Thermal correlation of the spin-½ Kitaev–Heisenberg model on the honeycomb lattice at T = 16

The infinite honeycomb lattice has sites A and B in each cell (x,y). With a bare letter meaning cell 0, the bonds of type 1 are the translates of A–B; those of type 2 are the translates of A–B(−1,0); those of type 3 are the translates of A–B(0,−1). Each site has Pauli matrices X, Y, Z, and H is the sum of 3 XᵢXⱼ + YᵢYⱼ + ZᵢZⱼ over bonds of type 1, XᵢXⱼ + 3 YᵢYⱼ + ZᵢZⱼ over bonds of type 2 and XᵢXⱼ + YᵢYⱼ + 3 ZᵢZⱼ over bonds of type 3. Bound ⟨X₁X₂⟩, where spin 1 is on A and spin 2 is on B, in any equilibrium state at temperature T = 16 that has all of H's symmetries.

Bounds are rounded outwards (lower ones down, upper ones up), unless marked "about". Gaps come from the printed numbers.

In equilibrium no local operator a can lower the free energy, which gives the energy–entropy balance ⟨a†[H,a]⟩/T ≥ ⟨a†a⟩ ln(⟨a†a⟩/⟨aa†⟩). The right side is convex, and so at least its tangent (1 + t)⟨a†a⟩ − c⟨aa†⟩ whenever c ≥ eᵗ.

Number the nearby sites 3 = B(−1,0), 4 = B(0,−1), 5 = A(1,0), 6 = A(0,1). Then [H, X₁] = −2iZ₁Y₂ + 2iY₁Z₂ − 6iZ₁Y₃ + 2iY₁Z₃ − 2iZ₁Y₄ + 6iY₁Z₄ and [H, Z₁] = −6iY₁X₂ + 2iX₁Y₂ − 2iY₁X₃ + 6iX₁Y₃ − 2iY₁X₄ + 2iX₁Y₄, and so on. Symmetry, with complex conjugation, reduces the averages needed below to m₁ = ⟨X₁X₂⟩, m₂ = ⟨Z₁Z₂⟩, m₃ = ⟨X₂X₃⟩ and m₄ = ⟨Z₂Z₃⟩. Each inequality is scaled to whole numbers.

For a lower bound:
a = −iY₂ + X₁Z₂ − iY₁ + Z₁X₂ has ⟨a†a⟩ = 4 − 4m₁ + 8m₂, ⟨aa†⟩ = 4 + 4m₁ and ⟨a†[H,a]⟩ = 16 − 64m₁ − 32m₃ − 16m₄, and with t = 1/2, c = 5/3 gives 5 + 26m₁ − 36m₂ − 6m₃ − 3m₄ ≥ 0.
a = −iY₂ + X₁Z₂ + iY₁ − Z₁X₂ has ⟨a†a⟩ = 4 − 4m₁ − 8m₂, ⟨aa†⟩ = 4 + 4m₁ and ⟨a†[H,a]⟩ = 32 − 80m₁ − 96m₂ + 64m₃ + 16m₄, and with t = 1, c = 11/4 gives 5 + 14m₁ + 10m₂ + 4m₃ + m₄ ≥ 0.
Added with weights 2, 7, these make 45 + 150m₁ − 2m₂ + 16m₃ + m₄ ≥ 0. As no m exceeds 1 in size, m₁ ≥ −32/75, about −0.427.

For an upper bound:
a = X₁X₂ + Y₁Y₂ + Z₁Z₂ has ⟨a†a⟩ = 3 − 2m₁ − 4m₂, ⟨aa†⟩ = 3 − 2m₁ − 4m₂ and ⟨a†[H,a]⟩ = −48m₁ − 32m₂ + 64m₃ + 16m₄, and with t = 0, c = 1 gives −3m₁ − 2m₂ + 4m₃ + m₄ ≥ 0.
a = −iY₂ − X₁Z₂ − iY₁ − Z₁X₂ has ⟨a†a⟩ = 4 + 4m₁, ⟨aa†⟩ = 4 − 4m₁ + 8m₂ and ⟨a†[H,a]⟩ = −16 − 64m₁ − 32m₂ − 16m₃, and with t = 0, c = 1 gives −1 − 12m₁ + 6m₂ − m₃ ≥ 0.
a = −iY₂ − X₁Z₂ + iY₁ + Z₁X₂ has ⟨a†a⟩ = 4 + 4m₁, ⟨aa†⟩ = 4 − 4m₁ − 8m₂ and ⟨a†[H,a]⟩ = −32 − 80m₁ − 32m₂ − 16m₃, and with t = −1/4, c = 11/14 gives −13 − 78m₁ − 58m₂ − 7m₃ ≥ 0.
Added with weights 4, 11, 1, these make −24 − 222m₁ − 2m₃ + 4m₄ ≥ 0. As no m exceeds 1 in size, m₁ ≤ −3/37, about −0.081.

Imposing this for every a on k connected sites, at 12 equally spaced t up to ±0.6875, with stationarity and positive density matrices on k + 1 sites, is a semidefinite program. Gaps are relative to the size of a 14-site cluster's uncertified −0.18.
k | shapes of k sites | unknown averages | m₁ ≥ | m₁ ≤ | gap | time
1 | 1 | 2 | −1.000 | 0.252 | 696% | 0.08 s
2 | 1 | 4 | −0.361 | −0.103 | 143% | 0.1 s
3 | 1 | 41 | −0.252 | −0.128 | 69% | 0.8 s

At k = 3, the range is [−0.578, 0.578] without the balance inequalities, [−0.570, −0.128] with only the negative t, [−0.252, −0.113] with only the positive t, and [−0.259, −0.127] with four t up to ±0.5625. Leaving out stationarity changes neither end by as much as 0.001. At other temperatures, with the t spaced to suit, it is [−0.052, −0.042] at T = 64, [−0.112, −0.078] at T = 32, [−0.527, −0.176] at T = 8 and [−0.578, −0.198] at T = 4.